Weighted clusters for the SU(5) Heisenberg model on the checkerboard lattice, J = (1, 1)

SU(5) spins, each with five colours, sit on the infinite checkerboard lattice (a square lattice with both diagonals in every other square). Its 2D cell has two sites (A1, A2), and A2(1,0) is A2 shifted by (1,0) cells. Each cell's six bonds form two symmetry classes:
class 1, J₁ = 1: A1–A2, A1–A2(1,0), A1–A2(0,1), A1–A2(1,1) (making a connected net)
class 2, J₂ = 1: A1–A1(0,1), A2–A2(1,0) (making chains)
H = Σ J Pᵢⱼ counts each bond once. Pᵢⱼ swaps two sites' colours. Bound the ground-state energy per site, e.

Bounds are rounded outwards (lower ones down, upper ones up), and a tiny safety margin can shift even round values. Gaps and percentages come from the printed numbers.

Let p₁, p₂ be the means of ⟨P⟩ over each class. Then e = 2p₁ + p₂. The contents of Young diagrams with at most five rows show 4p₁ + 2p₂ ≥ −4 on a six-arm star (A1, A2, A1(0,1), A1(0,−1), A2(1,0), A2(0,1), A2(1,1)). Multiplying by 0.5 gives e ≥ −2.0000.

Any state bounds e from above. These repeat a unit along the given cell vectors, perhaps with commuting or disjoint gates on top, so that interval arithmetic can evaluate them on the infinite lattice.
optimized unit | repeated by | e ≤
four unentangled spins | (1,1) (1,−1) | 10⁻⁶
one 6-site and one 4-site cluster | (2,−3) (1,1) | −1.0951
one 6-site and one 4-site cluster joined by five 2-site gates | (2,−3) (1,1) | −1.1135

For Anderson's cluster bound, spread one cell's total couplings, 4 for p₁ and 2 for p₂, over the matching terms in a cluster, to make an operator W. Averaged over its symmetry copies, ⟨W⟩ = 2e in the ground state, so e ≥ λ/2 for its lowest eigenvalue λ. The weights can be tuned, and other terms added with weights that cancel over equivalent places, since neither changes that average. These are four of 28 clusters tried with tuned weights, each the best trade-off of bound and simplicity in its size range, except III, picked as a weaker contrast:
I, a triangle: A1, A2, A1(0,−1)
II, A1 with its six neighbours: A1, A1(0,1), A1(0,−1), A2, A2(1,0), A2(0,1), A2(1,1)
III, a triangle with four of its ten neighbours: A1, A2, A1(0,−1), A2(0,1), A2(0,−1), A1(0,1), A1(0,−2)
IV, A1 with its six neighbours and two further sites: A1, A1(0,1), A1(0,−1), A1(0,2), A1(0,−2), A2, A2(1,0), A2(0,1), A2(1,1)

The table has certified lower bounds on e, with the number of free weights in brackets. The gap is from a row's best bound to the best trial state's energy, relative to 1.7135, that state's depth below the infinite-temperature energy 0.6.
cluster | sites | bonds by class | equal weights | tuned weights | added pair terms | added three-site terms | gap | seconds
I | 3 | 2+1 | −3.0001 | none free | none free | not run | 110% | <0.1
II | 7 | 8+4 | −2.5001 | −2.0001 (2) | none free | −2.0001 (4) | 52% | 0.5
III | 7 | 6+3 | −2.6167 | −2.5351 (3) | −2.5349 (4) | −2.5349 (8) | 83% | 0.4
IV | 9 | 8+6 | −2.4407 | −2.0001 (3) | −1.9984 (5) | not run | 52% | 1
On IV, tuned weights close 33% of the gap from −2.4407 and added pair terms 0.13%.

Number the sites of II from 1 to 7. Each row's terms share its weight evenly.
for | terms | equal weight | mean in a ground state of that W | tuned weight
p₁ | 1–4, 1–5, 1–6, 1–7 | 2 | −0.667 | 4
p₁ | 2–6, 2–7, 3–4, 3–5 | 2 | −1.000 | 0
p₂ | 1–2, 1–3 | 1 | −0.667 | 2
p₂ | 4–5, 6–7 | 1 | −1.000 | 0
Equal weights let p₁ be −1.000 on 2–6 but −0.667 on the equivalent 1–4. Tuning gives these two terms the weights 0 and 1.0, and both means become −0.667 in a mixture of the tuned W's lowest states. For the Young diagrams [2,2,1,1,1], [3,1,1,1,1], [2,2,2,1], [3,2,1,1], [4,1,1,1], W's lowest levels are −4.0000, −4.0000, −3.0000, −3.0000, −3.0000, and no other sector goes below the least of them. With these rounded weights, interval Cholesky factorization proves W ≥ −4.0001, so e ≥ −2.0001.

The best lower bound is the table's entry for IV with added pair terms, whose certificate isn't printed. So −1.9984 ≤ e ≤ −1.1135, which is 1.1135 to 1.9984 below the unentangled state's 0.
uncertified mean | optimum of cluster IV | best trial state | difference × coefficient in e
p₁ | −0.7389 | −0.3962 | 0.6854
p₂ | −0.5205 | −0.3211 | 0.1994
The last column adds up to 0.8848, which differs from cluster IV's gap of 0.8849 owing to rounding.

Retuning cluster II, without added terms, at other values of J₂ gives these bounds, beside its uncertified means:
J₂ | e ≥ | p₁ | p₂
0.25 | −1.6530 | −0.77 | −0.43
0.5 | −1.7638 | −0.77 | −0.45
0.75 | −1.8798 | −0.76 | −0.47
1.25 | −2.2501 | −0.50 | −1.00
1.5 | −2.5001 | −0.50 | −1.00
2 | −3.0001 | −0.50 | −1.00
Used as a trial state at another J₂, the original ground state has energy e + (p₂)(J₂ − 1), which can't be below that row's bound. Since e ≤ −1.1135, J₂ = 0.25 gives p₂ ≤ (−1.6530 + 1.1135)/(−0.75) ≤ 0.720.